Delsarte–Yudin and Cohn–Woo three-point bounds for 9 particles on the sphere S² with the Yukawa repulsion exp(−1.2r)/r

N = 9 classical particles lie on the unit sphere in ℝ³, and r is the chord between two. The energy E sums exp(−1.2r)/r over all 36 pairs, and E₀ is its minimum.

Bounds are rounded outwards (lower ones down, upper ones up). The percentages that pairs and triples leave or close come from the printed bounds.

Write exp(−1.2r)/r as f(t), with t = x·y = 1 − r²/2. The zonal polynomials of S² are P₁ = t, P₂ = (3t² − 1)/2, P₃ = (5t³ − 3t)/2, P₄ = (35t⁴ − 30t² + 3)/8, … By the addition theorem, each structure factor S_k = 1 + (2/9) Σ_pairs P_k(t) is a sum of squares. For h = Σ c_k P_k,
E = 40.5 c₀ − 4.5 h(1) + Σ_pairs (f − h) + 4.5 Σ_(k≥1) c_k S_k,
so E₀ ≥ 40.5 c₀ − 4.5 h(1) if h ≤ f and c₁, c₂, … ≥ 0.

Where should h touch f? The uniform moments are ⟨t^j⟩ = 0, 1/3, 0, 1/5, … If S₁ to S_m vanished, a particle's 8 partners would have Σ t^j = 9⟨t^j⟩ − 1 = −1, 2, −1, 4/5, … up to j = m. Rule m, the Gauss or Radau quadrature for these sums, puts w partners at each root t of a polynomial. As f's derivatives are nonnegative, its Hermite interpolant there is an h ≤ f. Each has c_k ≥ 0, and proves E₀ ≥ 4.5 Σ w f. The last column is the rule's own 1 + Σ w P_(m+1)(t), which no real configuration can make negative. All entries are calculated from the unrounded t and w.
m | polynomial | t (w) | f(t) | lower bound | S_(m+1)
1 | 8t + 1 | −1/8 (8) | 0.1102 | 3.96 | −2.8
2 | (t + 1)(7t − 1) | −1 (1.88), 1/7 (6.13) | 0.04536, 0.1587 | 4.757 | −2.1
3 | 5t² + 2t − 1 | −0.690 (3.39), 0.290 (4.61) | 0.05990, 0.2008 | 5.0808 | 0
The rule for m = 4 is the same. Rule 3 has S₅ = 3.8, S₆ = 1.2, S₇ = −0.71, S₈ = 1.0, S₉ = 0.57. Imposing S_k ≥ 0 up to k = 16 gives 5.0969.

For an explicit h of degree 3, round the nodes to −0.7, −0.7, 0.3, 0.3 (doubled where h is tangent). Calculated unrounded and shown to 5 decimals, f's divided differences are
order 0: 0.05933, 0.05933, 0.20431, 0.20431
order 1: 0.05606, 0.14498, 0.35315
order 2: 0.08892, 0.20817
order 3: 0.11925
h = 0.05933 + 0.05606(t + 0.7) + 0.08892(t + 0.7)² + 0.11925(t + 0.7)²(t − 0.3)
= 0.12462 + 0.18889t + 0.2201t² + 0.11925t³
= 0.19798 + 0.26045 P₁ + 0.14673 P₂ + 0.0477 P₃.
Here f − h = (t + 0.7)²(t − 0.3)² f⁽⁴⁾(ξ)/24 ≥ 0, h(1) = 0.65286 and E₀ ≥ 5.080.

Could real particles follow rule 3? Call its shells A, B. The polynomials ℓ_a = Σ ℓ_ak P_k that are 1 on shell a and 0 on the others are 0.2959 − 1.0206 P₁, 0.7041 + 1.0206 P₁. Sums of their products would be uniform averages, so a pair in shell c, at t, would carry 9 Σ ℓ_ak ℓ_bk P_k(t)/n_k − ℓ_a(1)δ_bc − ℓ_b(1)δ_ac triangles with the other sides a and b, where n_k = 1, 3 counts harmonics. The table uses the unrounded t and ℓ.
ab on c | Gram determinant | count
AA on A | −1.085 | 0.081
AB on A | 0.24 | 2.306
BB on A | 0.24 | 2.306
AA on B | 0.24 | 1.694
AB on B | 0.24 | 1.694
BB on B | 0.797 | 1.919
The count is positive, although a negative determinant forbids the triangle, for AA on A. About one particle, each of its B partners would see others at azimuthal cosines −0.845 (×1.694), 0.225 (×1.919), so (from the unrounded values) their structure factors on S¹ would start 0, 0, 0, 1.11, 4.35, −1.04, first negative at k = 6.

For three distinct particles x, y, z let u = x·y, v = x·z, p = y·z − uv and q = (1 − u²)(1 − v²). The zonal polynomials of the azimuths about x become Q₀ = 1, Q₁ = p, Q₂ = 2p² − q, Q₃ = 4p³ − 3pq, Q₄ = 8p⁴ − 8p²q + q², Q₅ = 16p⁵ − 20p³q + 5pq², … Averaged over triples, M_k[i, j] = 7⟨u^i v^j Q_k⟩ + ⟨u^(i+j) (1 − u²)^k⟩ is positive semidefinite, by the same addition theorem, and the Gram determinant requires q ≥ p². A semidefinite program adds this up to total degree D, and interval arithmetic verifies its bound.
D | moments | nearest shells t (w) with w > 0.06, uncertified | lower bound | seconds
6 | 22 | −0.74 (2.6), −0.42 (1), 0.3 (4.4) | no gain | 0.4
8 | 40 | −0.74 (2.6), −0.44 (0.8), −0.16 (0.2), 0.31 (4.3) | 5.0990 | 0.3
10 | 66 | −0.74 (2.4), −0.55 (0.9), 0.04 (1), 0.33 (3.6), 0.48 (0.1) | 5.11685 | 1.2
12 | 101 | …, −0.57 (0.8), −0.25 (0.2), 0.09 (0.9), 0.32 (3), 0.4 (0.6) | 5.121042 | 1.7
14 | 146 | …, −0.7 (1.7), −0.48 (0.6), 0.004 (0.7), 0.26 (1.7), 0.36 (2.3) | 5.121639 | 21
16 | 203 | …, −0.5 (0.7), −0.07 (0.2), 0.06 (0.6), 0.26 (1.4), 0.36 (2.5) | 5.1219064 | 32

The best of 1000 numerical descents has, numerically, the point group D3h and 2 kinds of site (6 + 3). Its pairs lie at t = −0.748 (×6), −0.710 (×6), −1/2 (×3), 0.009 (×3), 0.243 (×6), 0.355 (×12), where f = 0.05674, 0.05876, 0.07224, 0.1311, 0.1858, 0.2254 (at the unrounded t). Its verified energy gives 5.1219064 ≤ E₀ ≤ 5.1219546. Pairs alone leave 0.49% of the upper bound. Triples close 0% of that at D = 6, 8.4% at D = 8, 79.6% at D = 10, 96.4% at D = 12, 98.7% at D = 14 and 99.8% at D = 16, leaving 0.00094%.

At D = 10 the gain over pairs (uncertified) falls to 30% without q ≥ p², 95% without M₀, 30% without M₁, 26% without M₂ and 88% without M₄. It stays above 95% without any one of M₃ and M₅. At D = 16, no pair's slack can exceed the gap, so interval bounds on it show that a ground state has every r in [0.64, 0.69] or [0.92, 2].